Umbrella motion of 4-fluoroaniline

Let x measure the pyramidal distortion at N in 4-fluoroaniline (SMILES Nc1ccc(F)cc1), as mass-weighted distance from planarity along a relaxed path, in units of 0.78 √u Å. In cm⁻¹, on the whole line,

H = −27.7 d²/dx² + V, V = −1855x² + 1667x⁴.

V was fitted to MP2/def2-TZVP energies for |x| ≤ 1.2 (rms error 50 cm⁻¹); the rounded numbers define H. Bound the lowest even and odd levels, E₀ and E₁, and their difference δ. All claims are about this model, not about experiment.

Bounds, including derived ones and any figure marked "at most", are rounded outwards (lower ones down, upper ones up). Widths, ratios and the percentage come from the printed numbers.

V has minima of −516.1 at x = ±0.746, with harmonic quantum 641.1. A tangent to V as a function of x² is an oscillator that lies under it:

V ≈ −528.4 + 22.042x² + 1667(x² − 0.563)².

Dropping the last term gives E₀ ≥ −504, from −528.4 + √(27.7·22.042). That falls short of the best upper bound below by 96% of the zero-point energy, 271.9. The tangent at x² = 0.61 gives E₁ ≥ −410, from −620.3 + 3√(27.7·178.74).

Bazley and Fox keep part of what was dropped: R² ≥ RPR for any projector P. For that take

V = −7351.47 + 5146.4x² + 1667(x² − 2.1)².

Its oscillator has states |n⟩ at −7351.47 + 377.565(2n + 1), and R = x² − 2.1 has ⟨n|R|n⟩ = 0.03668(2n + 1) − 2.1 and ⟨n + 2|R|n⟩ = 0.03668√((n + 1)(n + 2)). The rest of V is 1667R². With P on the first N states of a given parity, only finitely many levels move. For N = 1, R|0⟩ = −2.063|0⟩ + 0.05188|2⟩, so the even block is

[123.0, −178.4; −178.4, −5459.2],

with lowest eigenvalue at least −5465; the first unmoved even level is −3953. The smaller of the two bounds E₀, and is still below the tangent bound. Upper ends in the table are Ritz values in the same N + 1 states.

N | E₀ | E₁ | δ | width/final δ | time
1 | [−5465, −35] | [−4713, 53] | [−4678, 5518] | 290 | 6 ms
2 | [−3963, −141] | [−3215, −112] | [−3074, 3851] | 200 | 7 ms
4 | [−1011, −238] | [−348, −206] | [−110, 805] | 26 | 9 ms
6 | [−244.41, −244.16] | [−208.88, −208.67] | [35.28, 35.74] | 0.013 | 9 ms
8 | [−244.16439, −244.16374] | [−208.68120, −208.68099] | [35.48254, 35.48340] | 2.4×10⁻⁵ | 10 ms
10 | [−244.163853, −244.163838] | [−208.6810087, −208.6810073] | [35.482829, 35.482846] | 4.8×10⁻⁷ | 10 ms

The two brackets separate at N = 6. At N = 4 the lower bound on E₀ is off by at most 770 and the upper one by at most 6.2. The last row also gives E₂ in [158.66636, 158.66648] and E₃ in [422.86453, 422.86460]. Since E₀ < V(0) = 0, the ground state of 4-fluoroaniline dips at planarity; the higher eigenvalues of the last row's matrices show that exactly 2 levels lie below the barrier. E₃ − E₂ is 7.4 times δ. The semiclassical estimate 641.1·exp(−1.411)/√(eπ) = 53.5, with the barrier integral at the harmonic level, is 1.51 times δ.

With the same V and other masses, and R chosen afresh for each:

change | kinetic coefficient | N | E₀ | δ | lower end/35.482829
D for H on N | 15.6 | 10 | [−296.363, −296.362] | [8.2942, 8.2943] | 0.234
T for H on N | 11.3 | 10 | [−324.511, −324.510] | [2.9435, 2.9437] | 0.0830

Gaps and ratios use the printed bounds unless stated. Intermediate decimals and uncertified values are each rounded from full precision. The final bounds are the row N = 10, and the worked block is the row N = 1.